Using the spin of an open shell in a 2-RDM bound: 5 electrons in 6 orbitals of H₂B···CH₃···H with C 2.01 Å from B and 1.48 Å from H8

The reacting complex H₂B···CH₃···H, with C 2.01 Å from B and 1.48 Å from H8, in a straight line. Bond lengths in Å: B–H6 1.16. We keep 5 electrons in 6 localized ROHF/def2-SVP orbitals of the doublet, and freeze the other 12. Filled in the mean field: 1 = σ(B–C–H8), 2 = σ(B–H6). Half filled: 3 = sp(B) + s(H8). Empty: 4 = p(B), 5 = σ*(B–C–H8), 6 = σ*(B–H6).

H = Σ h_pq E_pq + ½ Σ (pq|rs)(E_pq E_rs − δ_qr E_ps), where E_pq = a_p†a_q + b_p†b_q, and a and b annihilate up and down electrons. Our bounds are for this finite model, defined by these rounded integrals, with h_pq = h_qp, (pq|rs) = (qp|rs) = (rs|pq) and all others zero. Repulsion integrals under 10 were replaced by their mean field. All energies are in millihartree.
h11 = −1696, h22 = −1952, h33 = −1283, h44 = −1473, h55 = −1202, h66 = −1132, h12 = −48, h13 = −130, h16 = −31, h23 = −28, h25 = −36, h26 = −55, h35 = −163, h36 = −40, h56 = −34
(11|11) = 433, (11|22) = 248, (11|33) = 350, (11|44) = 293, (11|55) = 439, (11|66) = 262, (22|22) = 644, (22|33) = 214, (22|44) = 411, (22|55) = 282, (22|66) = 587, (33|33) = 381, (33|44) = 243, (33|55) = 341, (33|66) = 224, (44|44) = 484, (44|55) = 326, (44|66) = 422, (55|55) = 483, (55|66) = 298, (66|66) = 585
(13|13) = 102, (14|14) = 15, (15|15) = 104, (24|24) = 35, (25|25) = 12, (26|26) = 131, (34|34) = 14, (35|35) = 85, (36|36) = 11, (45|45) = 19, (46|46) = 29, (56|56) = 14
(11|13) = 20, (11|15) = −58, (11|23) = 17, (11|25) = 18, (11|26) = 38, (22|13) = 81, (22|15) = 45, (22|16) = 21, (22|23) = −21, (22|26) = −48, (22|35) = 87, (22|36) = 26, (22|56) = 15, (33|13) = −52, (33|15) = 11, (33|23) = 14, (33|26) = 28, (33|35) = −51, (44|12) = 12, (44|13) = 98, (44|15) = 48, (44|25) = 10, (44|26) = 73, (44|35) = 99, (55|13) = 39, (55|15) = −75, (55|23) = 15, (55|25) = 18, (55|26) = 46, (55|35) = 14, (66|13) = 88, (66|15) = 48, (66|16) = 13, (66|23) = −19, (66|26) = −44, (66|35) = 93, (66|36) = 18
(12|26) = 11, (13|26) = 20, (13|35) = 87, (14|24) = 12, (14|34) = 14, (14|45) = 16, (15|26) = 13, (15|35) = 24, (16|36) = 10, (16|56) = 11, (23|25) = 10, (23|26) = 14, (24|34) = 10, (24|45) = 13, (24|46) = 28, (25|26) = 11, (26|35) = 21, (26|36) = −14, (26|56) = −10, (34|45) = 16, (36|56) = 12, (45|46) = 10

How cheaply can we narrow the window on the energy E of the lowest doublet, and how much comes from its spin alone? The variational 2-RDM (two-electron reduced density matrix) lower bound, or bootstrap, is a semidefinite program. Its unknowns are the one- and two-body moments (expectation values), and it minimizes ⟨H⟩ under conditions that the true state meets. The moments that it finds, the minimizer, need not be those of any state. They can be taken real, and averaged over spin rotations and the changes of orbitals' signs that leave H unchanged. For an open shell, averaging over rotations makes the program smaller but the bound weaker. We start with the sum rules ⟨N⟩ = 5, ⟨E_pq N⟩ = 5⟨E_pq⟩ and ⟨S²⟩ = ¾, and with ⟨O†O⟩ ≥ 0 for every O that removes two electrons (the P condition), adds two (Q) or moves one (G). Our plan from the start is to take the state with Sz = S in place of the average over rotations. In the first step we compare that with some cheap conditions, and then we set a target for the gap. At each later step we try further conditions, going on to larger ones, up to a limit, if none gains much. We shortlist them by their results, and from that list keep the cheapest that meets the target, or else the cheapest that gains at least nine tenths as much as the best.

For orbital 1, say, α1 = a1†a1, β1 = b1†b1, α1′ = 1 − α1, n1 = E11, m1 = 2 − n1, q1 = n1 − 1, S1 is its spin, and z1, s1 and d1 project on zero, single and double occupation. A configuration lists the number of electrons in each orbital. The upper bound comes from a trial state, here the lowest doublet eigenvector, at −5529.829. Its main configurations, with their weights rounded down, are 221000 94.1%, 121010 3.2%, 021020 1.0%, 201002 0.57%, 220010 0.28%, 122000 0.13%. Numbers are computed in floating point unless they are called proved. Proved bounds are rounded outwards. Unproved energies and gains can be off by 1 in their last digit, as we round them so that they add up. Working uses the printed numbers, an expectation value given without working uses the unrounded moments, and a 0 may be a small number rounded.

Step 1. P, Q and G give −5537.068, which leaves a gap of 7.239. We show a few of the moments, rounded, in units of 10⁻⁴. We mostly pick ones that differ a lot from the trial state's, or that a test below depends on.
moment | meaning | trial state | minimizer
n4 | electrons in p(B) | 59 | 710
q3 | excess electrons in orbital 3 | −29 | −518
m1n5 | holes in σ(B–C–H8) times electrons in σ*(B–C–H8) | 770 | 966
S1·S3 | spin correlation of σ(B–C–H8) and orbital 3 | −161 | −250
S1·S4 | spin correlation of σ(B–C–H8) and p(B) | 0 | 68
S4·S5 | spin correlation of p(B) and σ*(B–C–H8) | 0 | 61
E31 | an electron from σ(B–C–H8) to orbital 3 | −504 | −732
Against the trial state, the minimizer changes the terms of H that move no electrons by +16.24. Among the others, it saves most on moving an electron from σ(B–C–H8) to orbital 3 (−6.97), then a pair from σ(B–C–H8) to orbital 3 (−4.06), then a pair from σ(B–C–H8) to σ*(B–C–H8) (−3.76).

In this step we search separately for inequalities that involve the total spin, and reserve up to two numbered tests for them, even if other kinds of test promise more. To find the other numbered tests, we scan thousands of simple inequalities and equations at the minimizer, and pick a few that it breaks, favouring short ones with a large estimated gain. For contrast, we sometimes add one that it meets.

(1) Let T = S4 + S6, the spin of p(B) and σ*(B–H6), and R = S − T. They must couple to spin ½, so T·S = ½(S² + T² − R²) is 0 if T² = 0, and otherwise has these ranges: T² = ¾, −¼ to ¾; T² = 2, −½ to 1. So T² − T·S ≥ 0.
⟨T·R⟩ = ⟨S1·S4 + S2·S4 + S3·S4 + S4·S5 + S1·S6 + S2·S6 + S3·S6 + S5·S6⟩ = 68 + 26 + 31 + 61 + 4 + (−4) + 33 + 12 = 231
With T·S = T² + T·R, ⟨T² − T·S⟩ = ⟨−T·R⟩ = −231, which is impossible. The trial state gives 5.3.

(2) While p(B) holds one electron, the other orbitals have spin 0 or 1, to make ½ in all. Then S4·S = ½(S² + S4² − (S − S4)²) is ¾ or −¼. So S4·S ≤ ¾ s4.
⟨S4·S⟩ = ⟨¾ s4 + S1·S4 + S2·S4 + S3·S4 + S4·S5 + S4·S6⟩ = ¾(530) + 68 + 26 + 31 + 61 + 7 = 590.5
⟨¾ s4 − S4·S⟩ = ¾(530) − 590.5 = −193, which is impossible. The trial state gives 0.

(3) An odd number of electrons in σ(B–C–H8), orbital 3 and σ*(B–C–H8) leaves a net spin. With Y = m1 − q3 − n5 and T = S1 + S3 + S5, Y + 2Tz is odd, so its square is at least 1, and averaging over rotations gives 3Y² + 4T² ≥ 3.
⟨Y²⟩ = ⟨1 + m1 + n5 + 2 z1 − s3 + 2 d5 − 2 m1q3 − 2 m1n5 + 2 q3n5⟩ = 10000 + 671 + 560 + 2(262) − 9442 + 2(177) − 2(48) − 2(966) + 2(−95) = 449
⟨T²⟩ = ⟨¾ s1 + ¾ s3 + ¾ s5 + 2 S1·S3 + 2 S1·S5 + 2 S3·S5⟩ = ¾(147) + ¾(9442) + ¾(205) + 2(−250) + 2(23) + 2(−163) = 6565.5
⟨3Y² + 4T² − 3⟩ = 3(449) + 4(6565.5) − 30000 = −2391, which is impossible. The trial state gives 97.

Erdahl's T1 condition is ⟨O†O + OO†⟩ ≥ 0 for any sum O of products of three annihilators. The three-body terms cancel. T2 is like T1, but for products of a creator followed by two annihilators. T2′ extends T2 by letting each of its two squares add its own single annihilators, on any of the same orbitals, to O. Three sets in braces give the orbitals for each of O's three factors. We can ask that a few orbitals have a positive reduced density matrix, with only the electron numbers and spins that the other orbitals can complete. Its higher moments are new unknowns, shared with any other condition on those orbitals.
A condition's cost is its number of Lagrange multipliers: one for an equation or inequality, and r(r + 1)/2 for each spin block with r rows, which makes 2034 for P, Q and G. Its least eigenvalue is that of its matrix at the current minimizer, in the moments' units, with a row for each distinct product of operators. Its gain is the rise in the bound when we add it and solve again. A density matrix has a row for each allowed state. Higher moments are chosen to make the least eigenvalue as large as possible, even where kept conditions share them.
Instead of averaging over rotations, we can take the member |ψ⟩ of the multiplet with Sz = S. Its up and down moments are then separate unknowns, the sum rules say that N↑ − 3, N↓ − 2 and S₊ = Σ a_p†b_p annihilate it, and each block has one change in Sz instead of one spin.
To search for good orbitals for a type of condition, we estimate the gains of many choices, solve with up to three of the most promising, and list the best. Other candidates may just take the orbitals of a numbered test. In all we solve with 11 conditions, and list 8.
condition | cost | least eigenvalue | gain
(1) alone | 1 | – | 1.420
(2) alone | 1 | – | 1.185
T1 on {1}{3}{5} | 4 | −100 | 1.828
(2) for every choice of orbitals | 6 | – | 1.824
(3) for every choice of orbitals | 20 | – | 1.929
density matrix of {1,3,5} | 104 | −10 | 3.655
T2′ on {1,5}†{3}{1,3,5} | 146 | −148 | 1.966
P, Q and G for Sz = S | 5772 | – | 5.317
Taking Sz = S gains most in this table, but we put a low cap on the others' cost. Adding all of T1 instead would gain 5.232 at a cost of 2695. As planned, we take Sz = S from now on, and the gap falls to 1.922. We set a target of 0.2.

Step 2. The unit is now 10⁻⁵.
moment | meaning | trial state | minimizer
n4 | electrons in p(B) | 586 | 1854
m1n5 | holes in σ(B–C–H8) times electrons in σ*(B–C–H8) | 7700 | 7899
α3 − β3 | spin density of orbital 3 | 94848 | 93854
α4 − β4 | spin density of p(B) | 0 | 832
E31 | an electron from σ(B–C–H8) to orbital 3 | −5039 | −5334

(4) The spin of σ(B–C–H8) can couple to σ(B–H6) only while that holds one electron, and S1·S2 is −¾ in a singlet and ¼ in a triplet. So S1·S2 ≤ ¼ s2.
⟨¼ s2 − S1·S2⟩ = ¼(246) − 44 = 17.5, so it holds. The trial state gives 106.

(5) X = α3 + α5 − α1′ takes integer values, so X(X − 1) ≥ 0.
⟨½X(X − 1)⟩ = ⟨α1′ − α1′α3 − α1′α5 + α3α5⟩ = 1773 − 1672 − 1708 + 1404 = −203, which is impossible. The trial state gives 13.8.

(6) In a doublet, the spins of σ(B–C–H8) and σ*(B–C–H8) are correlated equally along every axis, since 3 S1z S5z − S1·S5 has spin 2, which can't couple ½ to ½.
⟨3 S1z S5z − S1·S5⟩ = ⟨−½ α1′α5 + ½ β1′α5 + ½ α1′β5 + a1†b5†b1a5 − ½ β1′β5⟩ = −½(1708) + ½(3279) + ½(1129) + (−553) − ½(1783) = −94.5, which is impossible.

Braces limit O to some orbitals. Spin-resolved P, Q and G count only the part of O|ψ⟩ whose spin equals its Sz = M ≥ 0. With O′ = [S₊, O] and O″ = [S₊, O′], its squared norm is ⟨O†O⟩ − ⟨O′†O′⟩/(2M + 2) + ⟨O″†O″⟩/(2(2M + 2)(2M + 3)). The quadrupole sum rules say that all two-body operators of spin 2 have zero expectation in a doublet.
We solve with 14 conditions, and list 10.
condition | cost | least eigenvalue | gain
(5) alone | 1 | – | 0.215
(5) for every choice of orbitals | 20 | – | 0.215
T1 on {2,4,6} | 92 | −203 | 0.307
T2 on {4,6} | 116 | −96 | 0.014
quadrupole sum rules | 120 | – | 0.439
density matrix of {1,3,5} | 218 | – | 0.404
T2′ on {5}†{1,3}{3,5} | 284 | −181 | 0.174
spin-resolved Q | 786 | −177 | 0.035
spin-resolved P | 786 | −302 | 0.128
spin-resolved G | 3294 | −441 | 0.417
We keep the quadrupole sum rules, and the gap falls to 1.483.

Step 3. The unit is now 10⁻⁴.
moment | meaning | trial state | minimizer
m1m2 | holes in σ(B–C–H8) times holes in σ(B–H6) | 21 | 186
m1n4 | holes in σ(B–C–H8) times electrons in p(B) | 30 | 118
α3 − β3 | spin density of orbital 3 | 9485 | 9421
α4 − β4 | spin density of p(B) | 0 | 44
E31 | an electron from σ(B–C–H8) to orbital 3 | −504 | −512

(7) This tests the amplitude for moving a pair from σ(B–H6) to σ*(B–H6) with the T1 operators u = a2b2b4, v = a1b4b5, w = a1b1b4 and x = b4a6b6, writing (u,v) for ⟨u†v + vu†⟩.
(u,u) = ⟨α2β2β4 + α2′β2′β4′⟩ = ⟨β4 + α2′β2′ − α2′β4 − β2′β4⟩ = 47 + 86 − 28 − 46 = 59
(v,v) = ⟨α1β4β5 + α1′β4′β5′⟩ = ⟨α1′ − α1′β4 − α1′β5 + β4β5⟩ = 172 − 23 − 112 + 15 = 52
(w,w) = ⟨α1β1β4 + α1′β1′β4′⟩ = ⟨β4 + α1′β1′ − α1′β4 − β1′β4⟩ = 47 + 115 − 23 − 45 = 94
(x,x) = ⟨β4α6β6 + β4′α6′β6′⟩ = ⟨1 − β4 − α6 − β6 + β4α6 + β4β6 + α6β6⟩ = 10000 − 47 − 79 − 72 + 13 + 13 + 68 = 9896
(u,v) = ⟨−a1†b5†b2a2⟩ = −9
(u,w) = ⟨a2†b2†b1a1⟩ = 16
(u,x) = ⟨a6†b6†b2a2⟩ = −790
(v,w) = ⟨b5†b1α1′ − b5†b1β4⟩ = −75 − 3 = −78
(v,x) = ⟨−a6†b6†b5a1⟩ = 5
(w,x) = ⟨a6†b6†b1a1⟩ = 56
For O = 11u − 10v − 9w + x, (O,O) = 121(59) + 100(52) + 81(94) + 9896 − 220(−9) − 198(16) + 22(−790) + 180(−78) − 20(5) − 18(56) = −3867, which is impossible. The trial state gives 2303. Mixing in 3867/6170 ≈ 63% of the trial state would repair it, so alone it can close at most that much of the gap.

We solve with 20 conditions, and list 12. From a long list like this one we also drop some at random, but never the best of all.
condition | cost | least eigenvalue | gain
(7) alone | 1 | – | 0.040
(7) with any coefficients | 10 | −14 | 0.050
T1 on {2,4,6} | 92 | −9.0 | 0.113
T2 on {1,4} | 116 | −9.5 | 0.009
T2′ on {2,5}†{3}{1,5} | 440 | −6.8 | 0.026
T1 on {2,3,4,6} | 620 | −11 | 0.200
spin-resolved P | 786 | −17 | 0.070
spin-resolved Q | 786 | −6.0 | 0.011
density matrices of {1,2,6}, {1,3,5}, {2,3,6} and {2,4,6} | 872 | – | 0.493
T2′ on {1,2,3,5,6}†{2}{2,6} | 960 | −12 | 0.087
T2 on {1,2,3,5,6}†{6}{1,2} | 1040 | −15 | 0.159
spin-resolved G | 3294 | −26 | 0.210
We keep the density matrices of {1,2,6}, {1,3,5}, {2,3,6} and {2,4,6}, and the gap falls to 0.990.

Step 4.
moment | meaning | trial state | minimizer
d4 | p(B) doubly occupied | 29 | 40
m1m2 | holes in σ(B–C–H8) times holes in σ(B–H6) | 21 | 108
α3 − β3 | spin density of orbital 3 | 9485 | 9455
α4 − β4 | spin density of p(B) | 0 | 19
E12E32 | electrons from σ(B–H6) to σ(B–C–H8) and from σ(B–H6) to orbital 3 | 22 | 56
Against the trial state, the minimizer changes the terms of H that move no electrons by +2.06. Among the others, it saves most on moving an electron from σ(B–C–H8) to orbital 3 (−0.33), then a pair from σ(B–H6) to p(B) (−0.24), then two electrons from σ(B–C–H8) and σ(B–H6) to p(B) (−0.23).

(8) X = β1′ + α4 − β4 takes integer values, so X(X − 1) ≥ 0.
⟨½X(X − 1)⟩ = ⟨β4 + β1′α4 − β1′β4 − α4β4⟩ = 40 + 23 − 33 − 40 = −10, which is impossible. The trial state gives 0.

(9) This tests the amplitude for moving an electron from σ(B–C–H8) to σ*(B–C–H8) with the T1 operators u = b1a3b4, v = a2b2b4, w = b3b4a5 and x = b4a6b6.
(u,u) = ⟨β1α3β4 + β1′α3′β4′⟩ = ⟨β1′ − β1′α3 − β1′β4 + α3β4⟩ = 219
(v,v) = ⟨α2β2β4 + α2′β2′β4′⟩ = ⟨β4 + α2′β2′ − α2′β4 − β2′β4⟩ = 64
(w,w) = ⟨β3β4α5 + β3′β4′α5′⟩ = ⟨1 − β3 − β4 − α5 + β3β4 + β3α5 + β4α5⟩ = 9550
(x,x) = ⟨β4α6β6 + β4′α6′β6′⟩ = ⟨1 − β4 − α6 − β6 + β4α6 + β4β6 + α6β6⟩ = 9892
(u,v) = ⟨−a3†b1†b2a2⟩ = −42
(u,w) = ⟨−a5†b3†b1a3⟩ = 1448
(u,x) = ⟨−a6†b6†b1a3⟩ = 127
(v,w) = ⟨a5†b3†b2a2⟩ = −140
(v,x) = ⟨a6†b6†b2a2⟩ = −780
(w,x) = ⟨a6†b6†b3a5⟩ = 31
For O = 20u + 17v − 3w + x, (O,O) = 400(219) + 289(64) + 9(9550) + 9892 + 680(−42) − 120(1448) + 40(127) − 102(−140) + 34(−780) − 6(31) = −7728, which is impossible. The trial state gives 6575. So alone it can close at most 7728/14303 ≈ 54% of the gap.

We solve with 20 conditions, and list 12.
condition | cost | least eigenvalue | gain
(9) alone | 1 | – | 0.057
(9) with any coefficients | 10 | −12 | 0.080
density matrix of {1,4} | 26 | – | 0.035
T1 on {1,2,3} | 92 | −5.7 | 0.020
T2 on {1,4} | 116 | −9.3 | 0.035
density matrix of {1,2,5} | 218 | – | 0.161
spin-resolved P | 786 | −12 | 0.058
spin-resolved Q | 786 | −1.4 | 0.014
T2′ on {2,5}†{1,3}{1,5} | 854 | −5.9 | 0.017
T2 on {2,3,4,5}†{4}{1,2,3,5} | 2624 | −12 | 0.065
T1 on {1,2,3,4,5} | 2660 | −23 | 0.289
spin-resolved G | 3294 | −13 | 0.132
The last addition has raised the gain of T2 on {1,4} from 0.009 to 0.035. We keep T1 on {1,2,3,4,5}, and the gap falls to 0.701.

Step 5.
moment | meaning | trial state | minimizer
m1m2 | holes in σ(B–C–H8) times holes in σ(B–H6) | 21 | 72
m2n6 | holes in σ(B–H6) times electrons in σ*(B–H6) | 259 | 274
α3 − β3 | spin density of orbital 3 | 9485 | 9468
α4 − β4 | spin density of p(B) | 0 | 13
E31 | an electron from σ(B–C–H8) to orbital 3 | −504 | −490

(10) This tests the amplitude for moving a pair from σ(B–H6) to p(B) with the T1 operators u = a2b2a6, v = b1a2a6, w = b1a3a6 and x = a4b4a6.
(u,u) = ⟨α2β2α6 + α2′β2′α6′⟩ = ⟨α6 + α2′β2′ − α2′α6 − β2′α6⟩ = 13
(v,v) = ⟨β1α2α6 + β1′α2′α6′⟩ = ⟨α6 + β1′α2′ − β1′α6 − α2′α6⟩ = 9
(w,w) = ⟨β1α3α6 + β1′α3′α6′⟩ = ⟨β1′ − β1′α3 − β1′α6 + α3α6⟩ = 284
(x,x) = ⟨α4β4α6 + α4′β4′α6′⟩ = ⟨1 − α4 − β4 − α6 + α4β4 + α4α6 + β4α6⟩ = 9893
(u,v) = ⟨b2†b1α2′ − b2†b1α6⟩ = −2
(u,w) = ⟨−a3†b1†b2a2⟩ = −31
(u,x) = ⟨a4†b4†b2a2⟩ = −338
(v,w) = ⟨−a3†a2β1′ + a3†a2α6⟩ = 11
(v,x) = ⟨−a4†b4†b1a2⟩ = 159
(w,x) = ⟨−a4†b4†b1a3⟩ = 175
For O = 20u − 11v + 2w + x, (O,O) = 400(13) + 121(9) + 4(284) + 9893 − 440(−2) + 80(−31) + 40(−338) − 44(11) − 22(159) + 4(175) = −1084, which is impossible. The trial state gives 1598. So alone it can close at most 1084/2682 ≈ 40% of the gap.

We solve with 19 conditions, and list 12.
condition | cost | least eigenvalue | gain
(10) alone | 1 | – | 0.009
density matrix of {1,2,5} | 218 | – | 0.065
T1 on {6}{1,2,4}{2,3,4} | 462 | −4.1 | 0.032
spin-resolved Q | 786 | −0.91 | 0.003
spin-resolved P | 786 | −3.6 | 0.014
density matrices of {1,2,5}, {1,3,6}, {2,5,6} and {4,5,6} | 872 | – | 0.094
T1 on {1,2,3,4,6} | 2660 | −5.8 | 0.119
spin-resolved G | 3294 | −6.6 | 0.054
T2 on {1,2,3,6}†{3,6}{1,2,3,6} | 5112 | −5.1 | 0.044
all of T1 | 8610 | −13 | 0.410
T2′ on {1,2,3,6} | 9912 | −7.4 | 0.113
T2 on {1,2,3,5,6}†{2,6}{1,2,3,5,6} | 14600 | −12 | 0.330
We keep all of T1, and the gap falls to 0.291.

Step 6.
moment | meaning | trial state | minimizer
n4 | electrons in p(B) | 59 | 79
q3 | excess electrons in orbital 3 | −29 | −39
α3 − β3 | spin density of orbital 3 | 9485 | 9469
α4 − β4 | spin density of p(B) | 0 | 14
E31 | an electron from σ(B–C–H8) to orbital 3 | −504 | −503

condition | cost | least eigenvalue | gain
spin-resolved Q | 786 | −0.33 | 0.004
spin-resolved P | 786 | −1.2 | 0.009
spin-resolved G | 3294 | −2.3 | 0.024
T2 on {1,2,3,5} | 8432 | −2.5 | 0.020
T2′ on {1,2,3,5,6}†{1,2}{1,2,3,5,6} | 17010 | −4.5 | 0.145
We keep T2′ on {1,2,3,5,6}†{1,2}{1,2,3,5,6}, and the gap falls to 0.146.

That meets the target. All three spin-resolved conditions and the quadrupole sum rules, in place of our additions, would leave 1.229. Leaving out each addition in turn would lose 0.020, 0.006, 0.000, 0.125 and 0.145. So T1 on {1,2,3,4,5}, the costliest that the target can spare, could now be dropped, which would save 2660 and leave a gap of 0.146. For comparison, P, Q and G for Sz = S would leave 0.422 with all of T1 at a cost of 8610, or 0.013 with all of T2′ at a cost of 109632.

For the conditions that we kept, the Lagrange multipliers write H as a constant plus terms with nonnegative expectation values (a sum-of-squares certificate, too long to print). Rounding them and the trial state, checking in exact arithmetic and rounding the result outwards proves −5529.975 ≤ E ≤ −5529.828.
Evaluating the certificate in the trial state shows where the remaining gap is, rounded so as to add up: 0.010 in P, 0.016 in Q, 0.027 in G, 0.008 in the density matrices of {1,2,6}, {1,3,5}, {2,3,6} and {2,4,6}, 0.037 in all of T1 and 0.048 in T2′ on {1,2,3,5,6}†{1,2}{1,2,3,5,6}. The other conditions have under 0.001 each.